Seven quantum particles joined as a network of 10 bonds: bounds from springs

Seven distinguishable particles of mass 1 move in the three-dimensional continuum at zero total momentum. They are bonded along 13, 14, 16, 23, 24, 27, 34, 35, 45, 56, and H = Σpᵢ²/2mᵢ + Σ_bonds v(r), with ħ = 1. Bound the ground-state energy E for v = ln r and v = r³.

Bounds are rounded outwards (lower ones down, upper ones up), and the constants in their formulas in the safe direction. Percentages come from the printed numbers.

If the kinetic energy is at least Σap², with each p conjugate to its bond, then E is at least the sum of the lowest levels e(a) of ap² + v. The naive split divides each particle's 1/2m equally among its bonds. Any springs kr²/2 on the bonds give a split that wastes nothing: if their ground state has ⟨r²⟩ = (3/2)D on a bond, then a = kD²/2 and p = Σₗ⟨rₗ·r⟩pₗ/⟨r²⟩ (optimized Hall–Post). In the tables D, a and e are rounded down in turn, and sums count each bond of a row. For k = 1 the normal modes' z = ω² solve (z − 2)(z − 3)(z − 5)(z³ − 10z² + 27z − 14) = 0, and are 0.677, 2, 3, 3.64, 5, 5.68, so Σω = ΣD ≈ 10.50.
bonds | naive a | D | a
13, 14, 35, 45 | 1/6 + 1/8 = 7/24 | 0.990706 | 0.490749
16, 56 | 1/6 + 1/4 = 5/12 | 1.130880 | 0.639444
23, 24 | 1/6 + 1/8 = 7/24 | 1.026892 | 0.527253
27 | 1/6 + 1/2 = 2/3 | 1.324061 | 0.876568
34 | 1/8 + 1/8 = 1/4 | 0.894427 | 0.399999

For v = ln r, scaling gives e(a) ≥ 1.04433 + (ln a)/2. The best springs obey k ∝ 1/D, solved by iteration (0.06 s) and rounded.
bond | naive e | e at k = 1 | tuned k | D | a | e
13 (×4) | 0.4282 | 0.6884 | 0.88 | 1.06345 | 0.49760 | 0.6953
16 (×2) | 0.6065 | 0.8207 | 0.71 | 1.31465 | 0.61354 | 0.8000
23 (×2) | 0.4282 | 0.7242 | 0.83 | 1.12486 | 0.52510 | 0.7222
27 | 0.8415 | 0.9784 | 0.51 | 1.82202 | 0.84653 | 0.9610
34 | 0.3511 | 0.5861 | 1 | 0.93352 | 0.43572 | 0.6289
Summing over bonds gives E ≥ 4.9748 (naive), 7.4079 (k = 1) and 7.4155 (tuned k). Parabolas α + 0.509 kr²/2 that touch v lie above it, so envelope theory gives Σα + (3/2)Σω ≤ −0.5023 + 14.0103 × √0.509, and E ≤ 9.4933. A Gaussian with variances sD has ⟨H⟩ ≤ 3.5026/s + 5 ln s + 4.4281, so E ≤ 7.6485 at s = 0.701. Write it as exp(−ρ²/4s). Any function of this hyperradius ρ sees at most −0.77836∇² + 10 ln ρ − 9.7408 in 18 dimensions, the operator that reproduces those terms, so E ≤ 7.6025.
Thus 7.4155 ≤ E ≤ 7.6025. Relative to ⟨T⟩ = 5, the three splits fall short by 53%, 3.9% and 3.7%, and the envelope misses by 38%. Tuning the springs closes 4% of the gap left at k = 1.

For v = r³, scaling gives e(a) ≥ 3.45056 a^(3/5). The best springs obey k ∝ √D, solved by iteration (0.06 s) and rounded.
bond | naive e | e at k = 1 | tuned k | D | a | e
13 (×4) | 1.647 | 2.25115 | 0.89 | 1.048738 | 0.489433 | 2.24753
16 (×2) | 2.040 | 2.63858 | 0.94 | 1.172490 | 0.646124 | 2.65508
23 (×2) | 1.647 | 2.35017 | 0.9 | 1.083387 | 0.528177 | 2.35264
27 | 2.705 | 3.18831 | 1 | 1.328713 | 0.882739 | 3.20176
34 | 1.501 | 1.99124 | 0.85 | 0.955636 | 0.388127 | 1.95557
Summing over bonds gives E ≥ 18.168 (naive), 24.16165 (k = 1) and 24.16289 (tuned k). Parabolas α + 3.17 kr²/2 that touch v lie below it, so envelope theory gives Σα + (3/2)Σω ≥ −4.456 + 15.043 × √3.17, and E ≥ 22.327. A Gaussian with variances sD has ⟨H⟩ ≤ 3.7609/s + 73.765 s^(3/2), so E ≤ 24.244 at s = 0.259. Functions of its hyperradius see at most −0.83576∇² + 0.92788 ρ³ in 18 dimensions, so E ≤ 24.224.
Thus 24.16289 ≤ E ≤ 24.224. Relative to the best upper bound, the three splits fall short by 25%, 0.26% and 0.25%, and the envelope misses by 7.8%. Tuning the springs closes 2% of the gap left at k = 1.